A particle in a hexomino

· A · ·
· B C D
E F · ·

A to F are unit squares. Bound the lowest eigenvalue λ of the continuum −∇² in the lettered region, with ψ = 0 on its walls. How much does λ rise when one square is removed?

Bounds, including those on each rise, are rounded outwards (lower ones down, upper ones up). Gaps and rises come from the printed bounds.

Enlarging the region lowers λ, so the enclosing 4×3 box gives λ ≥ π²(1/16 + 1/9) ≥ 1.713. Rounding it into a disc of the same area 6 also lowers it (Faber–Krahn), so λ ≥ 2.4048²π/6 ≥ 3.028. Along a wall-to-wall chord of length ℓ, the kinetic energy is at least π²/ℓ² per unit probability. Summed over the axis-parallel chords through a point, 1/ℓ² is 1/9 + 1/9 = 2/9 in B; 1/9 + 1/4 = 13/36 in F; 1/9 + 1 = 10/9 in A, C and D; 1/4 + 1 = 5/4 in E. So λ ≥ 2π²/9 ≥ 2.193.

The inscribed 1×3 rectangle ABF gives λ ≤ 10π²/9 ≤ 10.97. A better trial state mixes the normalized ground states of three rectangles, each extended by zero: u₁ on ABF (1×3, level 10.97), u₂ on BCD (3×1, level 10.97) and u₃ on EF (2×1, level 12.34). Where they overlap, (∫uᵢuⱼ, ∫∇uᵢ·∇uⱼ) is (0.256, 0.563) for u₁u₂; (0.214, 0.767) for u₁u₃. These are rounded to the safe side, and ψ = 10u₁ + 9u₂ + 4u₃ has ∫ψ² ≥ 260.2 and ∫|∇ψ|² ≤ 2345.71, so λ ≤ 9.016.

Hersch's method gives each shared edge its own number p, and adds p∫ψ² over that edge to the energy on one side and −p∫ψ² on the other, which changes nothing in total. Each square then separates into intervals with these Robin coefficients at their ends (∞ at walls), and λ is at least the lowest square's level. The table gives each interval's two coefficients and its ground state, with rounded constants and coordinates measured within the square, and adds up the exact levels, each rounded down.

square | x ends: ground state | y ends: ground state | level ≥
A | (∞, ∞): sin(πx) | (−1.9, ∞): sinh(1.80(1−y)) | 9.86 − 3.24 = 6.62
B | (∞, 1.8): sin(2.25x) | (0.4, 1.9): cos(1.28y − 0.30) | 5.04 + 1.63 = 6.67
C | (−1.8, 1.9): sinh(1.80(1−x) + 1.8) | (∞, ∞): sin(πy) | −3.24 + 9.86 = 6.62
D | (−1.9, ∞): sinh(1.80(1−x)) | (∞, ∞): sin(πy) | −3.24 + 9.86 = 6.62
E | (∞, −1.9): sinh(1.80x) | (∞, ∞): sin(πy) | −3.24 + 9.86 = 6.62
F | (1.9, ∞): sin(2.27(1−x)) | (∞, −0.4): sin(1.26y) | 5.14 + 1.59 = 6.73

Hence λ ≥ 6.62, set by A, C, D and E. Subdividing tightens this. Each row below uses the optimal p on its grid for the lower bound, and Rayleigh–Ritz with piecewise biquadratic functions for the upper one. Graded parts grow as 1:3:5:… from both ends.

parts per side | numbers p | functions | lower | upper | gap/upper | time
1 | 5 | 11 | 6.68 | 7.96 | 16% | 7 ms
2 equal | 34 | 69 | 7.03 | 7.83 | 10% | 10 ms
4 equal | 164 | 329 | 7.36 | 7.75 | 5.0% | 20 ms
8 equal | 712 | 1425 | 7.54 | 7.72 | 2.3% | 70 ms
8 graded | 712 | 1425 | 7.623 | 7.706 | 1.1% | 70 ms
16 graded | 2960 | 5921 | 7.678 | 7.703 | 0.32% | 0.3 s

The certificate's 6.62 closes 77% of the gap between Faber–Krahn's 3.028 and the upper bound 7.703.

Removing a square can only raise λ. The same method encloses the new level, here for five of the squares, favouring the well-occupied ones, beside the (uncertified) probability that each held before. Rises are measured from [7.678, 7.703].

removed | probability | lower | upper | rise
A | 6.2% | 8.552 | 8.594 | 11% to 12%
B, which cuts off A and CD | 56% | 12.33 | 12.34 | 60% to 61%
C, which cuts off D | 14% | 9.380 | 9.407 | 21% to 23%
D | 0.5% | 7.729 | 7.771 | 0.33% to 1.3%
F, which cuts off E | 20% | 9.380 | 9.407 | 21% to 23%